Barta's bound for the Heisenberg model on a 16-site fragment of the simple cubic lattice

For 16 spins 1/2, H = Σ Sᵢ·Sⱼ over 20 bonds: 1–10, 2–3, 2–5, 3–4, 3–6, 4–7, 5–6, 6–7, 7–8, 7–9, 7–16, 8–10, 9–10, 10–11, 10–13, 11–12, 11–14, 12–15, 13–14, 14–15. Bound the lowest energy E with total Sᶻ = 2, and the step from E to the lowest energy with Sᶻ = 3.

Bounds are rounded outwards (lower ones down, upper ones up) unless marked “about”. Errors and the step's range come from the printed bounds.

Rotating the sublattice {3,5,7,10,12,14} by π about z (Marshall) makes every exchange element −1/2, so E ≥ min Hψ/ψ for any ψ > 0 on the 8008 configurations with 6 spins down. By Lieb–Mattis the ground state has spin (10 − 6)/2 = 2, so E is its energy. If a counts antiparallel bonds, ψ = 1 has Hψ/ψ = 5 − a. As a is at most 20 and averages 20×2×6×10/(16×15) = 10, −15 ≤ E ≤ −5.000.

Take ψ = tᵃ with t = 1.32. Exchanging an antiparallel bond's spins adds −½t^(the change in a) to the diagonal energy. The worst configuration at each a:
a | configurations | down spins of the worst | Hψ/ψ
20 | 1 | {3,5,7,10,12,14} | −5 − ½(2t⁻² + 6t⁻³ + 4t⁻⁴ + 6t⁻⁵ + 2t⁻⁶) ≥ −8.475
18 | 4 | {2,6,7,10,12,14} | −4 − ½(1 + 3t⁻¹ + 3t⁻² + 5t⁻³ + 2t⁻⁴ + 3t⁻⁵ + t⁻⁶) ≥ −8.383
17 | 14 | {3,5,7,10,11,14} | −3.5 − ½(t³ + t + t⁻¹ + 2t⁻² + 6t⁻³ + 2t⁻⁴ + 3t⁻⁵ + t⁻⁶) ≥ −8.366
16 | 36 | {2,6,7,10,11,15} | −3 − ½(2 + 6t⁻¹ + 4t⁻² + 4t⁻³) ≥ −8.291
15 | 88 | {2,6,7,10,11,14} | −2.5 − ½(t³ + t + 1 + 4t⁻¹ + 3t⁻² + 5t⁻³) ≥ −8.273
14 | 215 | {3,6,7,10,11,14} | −2 − ½(2t³ + 2t + 2t⁻¹ + 2t⁻² + 6t⁻³) ≥ −8.256
13 | 498 | {2,6,7,8,12,14} | −1.5 − ½(t⁵ + 2t + 2 + 4t⁻¹ + 3t⁻² + t⁻³) ≥ −8.418
12 | 900 | {2,6,7,8,11,14} | −1 − ½(t³ + t² + 5t + 2 + 2t⁻¹ + t⁻²) ≥ −8.366
11 | 1356 | {2,3,8,10,11,15} | −0.5 − ½(t⁵ + 2t² + 3t + 2 + 2t⁻¹ + t⁻²) ≥ −8.271
10 | 1608 | {3,6,8,10,11,12} | −½(t⁴ + t³ + 2t² + 5t + 1) ≥ −8.211
9 | 1490 | {2,3,8,10,11,12} | 0.5 − ½(t⁵ + t⁴ + 3t² + 3t + 1) ≥ −8.116
8 | 1010 | {2,5,8,10,11,12} | 1 − ½(t⁵ + t⁴ + 2t³ + t² + 2t + 1) ≥ −7.513
7 | 502 | {2,3,4,11,12,14} | 1.5 − ½(t⁶ + t⁵ + t⁴ + t² + t + 1 + t⁻¹) ≥ −7.077
6 | 177 | {2,3,4,13,14,15} | 2 − ½(2t⁵ + 2t⁴ + 2t²) ≥ −6.786
5 | 78 | {2,3,5,6,13,14} | 2.5 − ½(t⁶ + t⁵ + t³ + t² + t) ≥ −4.830
4 | 25 | {1,8,10,11,13,14} | 3 − ½(2t⁵ + 2t³) ≥ −3.308
3 | 6 | {1…6} | 3.5 − ½(2t⁴ + t³) ≥ −0.686
So E ≥ −8.475. Raising t worsens the row a = 13, and lowering it a = 20. Numerically, those values of a hold 7.6% and 19% of the true state's weight.

For comparison, H is the sum of the stars of 2, 3 and 5 bonds around {3,5,7,10,12,14}, with the minima −(2 + 2)/4, −(3 + 2)/4 and −(5 + 2)/4, so E ≥ −2×1 − 2×1.25 − 2×1.75 = −8.

The eigenvector certifies −7.62021 ≤ E ≤ −7.62020. Barta's and Rayleigh's bounds, each optimized, with parameters counted after symmetry and errors relative to that upper end:
  tᵃ (1 parameter): −8.439 (11%) and −6.886 (9.6%)
  a factor per bond and site (16 parameters, 0.1 s): −7.922 (4.0%) and −7.207 (5.4%)
  + pairs at distance 2 (29 parameters, 0.6 s): −7.823 (2.7%) and −7.474 (1.9%)
  + all pairs (56 parameters, 1 s): −7.782 (2.1%) and −7.607 (0.17%)
Rayleigh's best t is about 1.535, and at its unrounded value Barta's bound is about −15.3.

With 5 spins down, such functions give [−6.795, −6.479]. So by them alone the step lies between −6.795 + 7.607 = 0.812 and −6.479 + 7.782 = 1.303. That sector's eigenvector certifies [−6.54364, −6.54363], and the two eigenvectors narrow the difference to [1.07656, 1.07658].